Building a superpotential for an algebraically screened charge in two dimensions, one function at a time

In the continuum in two dimensions, H = −½∇² + V(r) in atomic units, with V(r) = −1/(r(1 + 0.2r)³). Bound the lowest level E with m = 0 by factorizing H. Errors are relative to the binding energy.

Bounds are rounded outwards (lower ones down, upper ones up). Errors come from the printed numbers, unless stated otherwise; those marked "under" are worst cases, rounded up.

For m = 0 and any φ(r), let A = d/dr − 1/(2r) + φ. On reduced radial functions H = ½A†A + L, where L = V + ½(φ′ + φ/r − φ²), so E ≥ inf L (Barta), as A†A ≥ 0. If the solution of Au = 0 has a finite norm and energy, it gives the upper bound ⟨L⟩. Maximizing inf L is a convex problem. Of 27 candidate terms, each step adds the one that does best and can be rounded and proved in interval arithmetic, with near ties going to the shorter formula. A few of the others, picked by rank, are compared with it, using unrounded and uncertified optima. The tables give each step's bounds, L at a few radii, and the time to round and prove the lower bound. Errors are measured from the middle of the node count's interval.

1. Alone, 1/(2 + r) leaves an error of 28%. Using e^(−0.5r) instead would make it 1.1 times as large, and using a constant instead would make it 1.2 times as large. With φ = 4.4/(2 + r), L = 2.2/(r(2 + r)) − 1/(r(1 + 0.2r)³) − 11.88/(2 + r)² ≥ −1.91, tightest at r ≈ 0.21. Here u = √r (2 + r)^(−4.4).
2. Adding a constant removes 97% of the error. That gain would be 99.7% as large with r e^(−0.5r), 94% with r e^(−0.25r²) and under 1% with 1/√r. With φ = 0.54/(2 + r) + 1.737, L = 0.8685/r − 1.5085845 + 0.27/(r(2 + r)) − 0.93798/(2 + r) − 1/(r(1 + 0.2r)³) − 0.4158/(2 + r)² ≥ −1.51, tightest at r ≈ 0.20 and 45. Here u = √r (2 + r)^(−0.54) exp(−1.737r).
3. Adding r e^(−r) removes 96% of the error. That gain would be 96% as large with e^(−r), 87% with r e^(−r²) and under 1% with 1/√r. With φ = 0.539/(2 + r) + 1.7305 + 0.0365r e^(−r), L = 0.86525/r − 1.497315125 + 0.2695/(r(2 + r)) − 0.9327395/(2 + r) − 1/(r(1 + 0.2r)³) − 0.4147605/(2 + r)² + 0.0365e^(−r) − 0.08141325r e^(−r) − 0.0196735r e^(−r)/(2 + r) − 0.000666125r²e^(−2r) ≥ −1.49831, tightest at r ≈ 0.45.
4. Adding e^(−0.5r) removes 60% of the error. That gain would be 99% as large with r e^(−0.5r). With φ = 0.62/(2 + r) + 1.7267 + 0.0373r e^(−r) − 0.03653e^(−0.5r), φ′ = −0.62/(2 + r)² + 0.0373(1 − r)e^(−r) + 0.018265e^(−0.5r) and L ≥ −1.49801, tightest at r ≈ 0.12 and 0.72.
5. Adding r/√(1 + r²) removes 91% of the error. That gain would be 98% as large with 1/(1 + r). With φ = 0.76/(2 + r) + 1.7244 + 0.0508r e^(−r) − 0.104392e^(−0.5r) − 0.01099r/√(1 + r²), φ′ = −0.76/(2 + r)² + 0.0508(1 − r)e^(−r) + 0.052196e^(−0.5r) − 0.01099/(1 + r²)^(3/2) and L ≥ −1.49783, tightest at r ≈ 0.055, 0.38 and 1.0.

A validated node count gives −1.49781213 < E < −1.49781211.
step | lower | error | upper | error | L(0.03) | L(0.17) | L(0.43) | L(0.87) | L(2) | time
1 | −1.91 | 28% | −1.432 | 4.4% | 0.50 | −1.88 | −1.72 | −1.27 | −0.65 | 9 ms
2 | −1.51 | 0.81% | −1.497798 | 0.00094% | −1.429 | −1.509 | −1.503 | −1.490 | −1.483 | 20 ms
3 | −1.49831 | 0.033% | −1.49781147 | 0.000043% | −1.49818 | −1.49812 | −1.49831 | −1.49752 | −1.49080 | 60 ms
4 | −1.49801 | 0.013% | −1.497812060 | 4.0×10⁻⁶% | −1.49660 | −1.49797 | −1.49789 | −1.49795 | −1.49528 | 90 ms
5 | −1.49783 | 0.0012% | −1.497812118 | under 9×10⁻⁷% | −1.497808 | −1.497812 | −1.497828 | −1.497820 | −1.497358 | 0.1 s

Refitting without one term multiplies the final unrounded error by 160 (1/(2 + r)), 55 (a constant), 79 (r e^(−r)), 21 (e^(−0.5r)) and 12 (r/√(1 + r²)). At step 4 the dual optimum (uncertified), the lowest-energy distribution that these terms can't rule out, puts probabilities 0.3804, 0.6161 and 0.0035 at r ≈ 0.124, 0.731 and 12.0. Its ⟨r⟩ ≈ 0.540 and ⟨V⟩ ≈ −3.41 compare with the true 0.515 and −3.42.